Choosing moments to bound the energy of a 12-site piece of the triangular lattice in the extended Hubbard model

The sites, with one orbital each, lie on a triangular grid:

 1   2   3
       4   5   6   7
             8       9
              10  11  12

The 16 nearest-neighbour bonds are 1–2–…–7, 10–11–12, 2–4, 3–5, 5–8, 6–8, 7–9, 8–10, 9–11 and 9–12. The Hamiltonian is H = −t Σ hᵢⱼ + U Σ nᵢ↑nᵢ↓ + V Σ (nᵢ − 1)(nⱼ − 1), where hᵢⱼ = Σσ (c†ᵢσ cⱼσ + h.c.) hops along a bond. Here t = 1, U = 4 and V = 1.5 on the bonds, so energies are in units of t.

E₀ is the lowest energy of this finite lattice model with 14 electrons. Which of 11 families of constraints raise a lower bound on it most cheaply?

Bounds are rounded outwards (lower ones down, upper ones up), and in the table of candidates, shares between 1.5% and 2% are rounded down. Unless stated otherwise, gaps and percentages come from the printed numbers.

The one-electron levels are −2.971, −2.376, −1.750, −1, −0.554, 0.202, 1 (three times), 1.430, 2 and 2.019, so 14 free electrons leave an open shell, with two in the three orbitals at 1, at a total of −14.90. With the interaction, the best determinant found, with Sᶻ = 1, gives E₀ ≤ −2.503, and a Lanczos vector of spin 0 over 627,264 determinants gives E₀ ≤ −3.432. Their difference, 0.929, serves as the correlation energy.

A ground state makes the matrix ⟨A†B⟩ positive semidefinite for A, B in any list of operators, and has ⟨A†(Σnᵢ − 14)⟩ = 0, so the least ⟨H⟩ under these conditions is a lower bound. The first list has 1, cᵢσ, nᵢ, nᵢ↑nᵢ↓, cᵢ↑cᵢ↓, the spins Sᵢ and their adjoints. Averaging over spin rotations and the four permutations of the sites that preserve H leaves 257 unknown moments, and the bound is −8.439. No state has the optimal moments found. They make site 2 empty, single and double with probabilities p₀ = 0.000, p₁ = 0.807 and p₂ = 0.193, for which Cauchy–Schwarz limits √(⟨h₁₂⟩² + ⟨h₂₃⟩² + ⟨h₂₄⟩²) to √(8p₁)(√p₀ + √p₂) = 1.12, yet they have √(1.483² + 0.731² + 0.731²) = 1.81.

At site 2 the equations of motion are
  [c₂↑, H] = −c₁↑ − c₃↑ − c₄↑ + 4n₂↓c₂↑ + φc₂↑,
  [n₂↓c₂↑, H] = 4n₂↓c₂↑ + φn₂↓c₂↑ − (n₂↓c₁↑ − S⁻₂c₁↓ + c†₁↓c₂↑c₂↓) − (n₂↓c₃↑ − S⁻₂c₃↓ + c†₃↓c₂↑c₂↓) − (n₂↓c₄↑ − S⁻₂c₄↓ + c†₄↓c₂↑c₂↓),
where φ = 1.5(n₁ − 1) + 1.5(n₃ − 1) + 1.5(n₄ − 1) is the potential of the other sites.
They suggest some of these 11 candidates, each taken together with adjoints, spin-rotated images and i ↔ j:
- Hubbard operators: nᵢ↓cᵢ↑ on the 12 sites
- spin-flip hops: c†ᵢ↑cⱼ↓ on the 16 bonds
- triplet pairs: cᵢ↑cⱼ↑ on the 16 bonds
- spin-dressed electrons: Sᶻᵢcⱼ↑ + S⁻ᵢcⱼ↓ on the 16 bonds
- pair-dressed holes: c†ⱼ↓cᵢ↑cᵢ↓ on the 16 bonds
- spin-3/2 operators: S⁺ᵢcⱼ↓ on the 16 bonds
- exchange operators: Sᵢ·Sⱼ on the 16 bonds
- distant charge dressings: nᵢcₖ↑ on the 17 pairs i, k two bonds apart
- distant pair dressings: c†ₖ↓cᵢ↑cᵢ↓ on the 17 pairs i, k two bonds apart
- two-site density matrices: ρ ⪰ 0 on the 16 bonds
- three-site density matrices: ρ ⪰ 0 on the 22 connected triples

Each round tries every candidate left. The table gives the share of the remaining gap that it closes, and in brackets the moments that it adds. Of those that close at least 2% and a third of the round's largest share, the best per added moment is kept. A row ends when its family is kept. We stop after six rounds. Figures for sets whose bounds aren't printed use unrounded values.

candidate | round 1 | round 2 | round 3 | round 4 | round 5 | round 6
Hubbard operators | 23% (101) | 23% (74)
spin-flip hops | 1% (197) | 3% (180) | 0.1% (180) | 0.1% (180) | 1% (124) | 0% (124)
triplet pairs | 0% (45) | 1% (45) | 0% (45) | <0.1% (45) | 1% (29) | 0.1% (29)
spin-dressed electrons | 0% (348) | 10% (321) | 10% (446) | 17% (789) | 17% (633)
pair-dressed holes | 13% (326) | 6% (309) | 1.5% (446) | 3% (789) | 5% (633) | 6% (882)
spin-3/2 operators | 0% (248) | 0.2% (228) | 0% (228) | <0.1% (228) | 1% (136) | 0% (134)
exchange operators | 0% (204) | 0.2% (204) | 0% (204) | <0.1% (204) | 0.2% (148) | 0.5% (127)
distant charge dressings | 11% (349) | 3% (349) | 26% (455)
distant pair dressings | 5% (331) | 1.7% (331) | 3% (451) | 1% (733) | 1% (701) | 1% (963)
two-site density matrices | 32% (27)
three-site density matrices | 59% (763) | 40% (736) | 39% (712) | 25% (680)

round | added | moments | largest block | seconds for the kept set | E₀ ≥ | gap/correlation energy
1 | two-site density matrices | 284 | 16 | 0.2 | −6.860 | 369%
2 | Hubbard operators | 358 | 16 | 0.2 | −6.065 | 283%
3 | distant charge dressings | 813 | 32 | 0.6 | −5.376 | 209%
4 | three-site density matrices | 1493 | 32 | 3.1 | −4.897 | 158%
5 | spin-dressed electrons | 2126 | 49 | 5.3 | −4.647 | 131%
6 | pair-dressed holes | 3008 | 66 | 13 | −4.569 | 122%

The distant charge dressings work together with the Hubbard operators: they raise the bound by 0.097 in round 2, but by 0.689 in round 3. Once the two-site density matrices are in, the gain from distant charge dressings falls from 0.537 to 0.097. Leaving one family out of the final set multiplies its gap by 1.00 (two-site density matrices), 1.25 (Hubbard operators), 1.15 (distant charge dressings), 1.35 (three-site density matrices), 1.23 (spin-dressed electrons) and 1.07 (pair-dressed holes).

Here are some uncertified moments of the optima found, beside the symmetry-averaged trial state's. Spin correlations are left out where the energy needn't fix them yet.

moment | round 1 | round 2 | round 6 | trial state
⟨n₁⟩ | 1.478 | 1.387 | 1.369 | 1.310
⟨n₂⟩ | 1.127 | 1.032 | 0.995 | 0.932
⟨n₃⟩ | 1.150 | 1.185 | 1.252 | 1.257
⟨n₅⟩ | 1.024 | 1.065 | 0.995 | 0.935
⟨n₆⟩ | 1.119 | 1.127 | 1.103 | 1.170
⟨n₇⟩ | 1.248 | 1.244 | 1.282 | 1.262
⟨n₉⟩ | 1.041 | 1.043 | 1.051 | 1.077
⟨n₁↑n₁↓⟩ | 0.491 | 0.404 | 0.397 | 0.348
⟨n₂↑n₂↓⟩ | 0.217 | 0.241 | 0.210 | 0.158
⟨n₃↑n₃↓⟩ | 0.158 | 0.278 | 0.304 | 0.294
⟨n₅↑n₅↓⟩ | 0.087 | 0.237 | 0.199 | 0.171
⟨n₆↑n₆↓⟩ | 0.149 | 0.220 | 0.239 | 0.261
⟨n₇↑n₇↓⟩ | 0.280 | 0.344 | 0.363 | 0.331
⟨n₉↑n₉↓⟩ | 0.111 | 0.193 | 0.214 | 0.224
⟨h₁₂⟩ | 1.201 | 1.397 | 1.354 | 1.508
⟨h₂₃⟩ | 0.809 | 0.792 | 0.791 | 0.701
⟨h₃₄⟩ | 0.603 | 0.578 | 0.409 | 0.515
⟨h₃₅⟩ | 0.806 | 0.755 | 0.753 | 0.707
⟨h₅₆⟩ | 0.833 | 0.846 | 0.888 | 0.951
⟨h₆₇⟩ | 1.097 | 1.097 | 1.052 | 0.936
⟨h₆₈⟩ | 0.876 | 0.783 | 0.751 | 0.491
⟨S₁·S₂⟩ | – | – | −0.257 | −0.356
⟨S₂·S₃⟩ | – | – | −0.091 | −0.064
⟨S₃·S₄⟩ | – | – | 0.078 | 0.093
⟨S₃·S₅⟩ | – | – | −0.089 | −0.045
⟨S₅·S₆⟩ | – | – | −0.109 | −0.137
⟨S₆·S₇⟩ | – | – | −0.160 | −0.159

With the multipliers checked in interval arithmetic, the families kept give −4.569 ≤ E₀ ≤ −3.432. For other values of V, here is the bracket with the first list and Hubbard operators, and the share of it that one more family closes.

V | 0 | 0.5 | 1 | 2 | 4
E₀ ≤ | −1.731 | −2.151 | −2.702 | −4.424 | −16.158
E₀ ≥ | −3.487 | −4.524 | −5.761 | −9.211 | −23.501
spin-flip hops | 0% | 0% | 0% | 0% | 0%
triplet pairs | 0% | 0% | 0% | 0% | 0%
spin-dressed electrons | 65% | 40% | 24% | 4% | 3%
pair-dressed holes | 5% | 6% | 6% | 4% | 3%
spin-3/2 operators | 0% | 0% | 0% | 0% | 0%
exchange operators | 0% | 0% | 0% | 0% | 0%
distant charge dressings | 4% | 21% | 32% | 48% | 45%
distant pair dressings | 3% | 9% | 9% | 4% | 7%
two-site density matrices | 23% | 34% | 33% | 27% | 18%
three-site density matrices | 47% | 55% | 59% | 52% | 64%